Quantum Max Cut on a graph with 6 vertices and 9 edges, with weights

On 6 qubits, hᵢⱼ = (1 − SWAPᵢⱼ)/2 projects on a singlet. Bound the top eigenvalue λ of Σ w hᵢⱼ over the 9 edges:
w = 3 on 1–2, 1–5, 3–6
w = 2 on 2–3, 3–4, 4–6, 5–6
w = 1 on 2–4, 4–5

Bounds are rounded outwards (lower ones down, upper ones up). Percentages come from the printed bounds, and the share of λ that the matching achieves is rounded down.

Any state's score bounds λ from below. A maximum cut, {1,4,6} | {2,3,5}, misses 2–3, 4–6, and scores 15/2 as a product state. Singlets on the matching 1–5, 2–4, 3–6 leave 1/4 on the other edges, and score 7 + 12/4 = 10.

From above, a star of d edges has Σh ≤ (d+1)/2, so the positive parts of 2⟨h⟩ − 1 form a fractional matching. Its dual, yᵢ + yⱼ ≥ w with y = 5/2 on {1}, 3/2 on {3,6} and 1/2 on {2,4,5}, gives λ ≤ (19 + 7)/2 = 13.

Squares of Hermitian operators are nonnegative, and expand by h² = h and {hᵢⱼ, hᵢₖ} = (hᵢⱼ + hᵢₖ − hⱼₖ)/2. Images are under (2 5)(3 6).
  (3 − 2(h₁₂ + h₁₅))² = 9 − 6(h₁₂ + h₁₅) − 2h₂₅, weight 41
  (2 − (h₁₂ + h₂₃ + h₂₄))² = 4 − 2(h₁₂ + h₂₃ + h₂₄) − 0.5(h₁₃ + h₁₄ + h₃₄), weight 12, 2 images
  (9 − 5h₂₃ − 4h₃₄ − 6h₃₆)² = 81 − 40h₂₃ − 34h₃₄ − 45h₃₆ − 10h₂₄ − 15h₂₆ − 12h₄₆, weight 3, 2 images
  (3 − 2(h₂₃ + h₂₄ + h₃₄))² = 9 − 6(h₂₃ + h₂₄ + h₃₄), weight 6, 2 images
The weighted sum is ≥ 0, with constant 41×9 + 2×12×4 + 2×3×81 + 2×6×9 = 1059. Dropping non-edges, each coefficient of −h should reach 90w:
  1–2, 1–5: 41×6 + 12×2 = 270
  2–3, 5–6: 12×2 + 3×40 + 6×6 = 180
  2–4, 4–5: 12×2 + 3×10 + 6×6 = 90
  3–4, 4–6: 12×0.5 + 3×34 + 3×12 + 6×6 = 180
  3–6: 2×3×45 = 270
So λ ≤ 1059/90 < 11.7667.

Diagonalization certifies 11.19258 ≤ λ ≤ 11.19259. Measured from the lower end, the stars are 16% off and these squares 5.1%. At level k of a hierarchy, a semidefinite program finds the best sum of squares of degree-k polynomials in Paulis or swaps:
  Pauli level 1 (9 moments): λ ≤ 13.7132, 23% off
  swap level 1 (34 moments): λ ≤ 11.19259, <0.001% off
  Pauli level 2 (34 moments): λ ≤ 11.19259, <0.001% off
  swap level 2 (43 moments, 0.1 s): λ ≤ 11.19259, <0.001% off

Total spin 3 scores 0. For each lower total spin S, the top eigenvalue, and its bound from swap level 1 with ⟨hS²⟩ = S(S+1)⟨h⟩ imposed:
  S = 2, irrep [5,1], dimension 6 − 1 = 5: x/2 ≈ 5.414, where x² − 16x + 56 = 0; bound 5.422
  S = 1, irrep [4,2], dimension 15 − 6 = 9: x/2 ≈ 9.901, where x⁴ − 50x³ + 884x² − 6496x + 16480 = 0; bound 9.917
  S = 0, irrep [3,3], dimension 20 − 15 = 5: x/2 ≈ 11.193, where x² − 34x + 260 = 0; bound 11.193
Only S = 0 has a bound reaching λ.

By the printed squares alone, the matching achieves 10/11.7667 ≥ 84.9% of λ.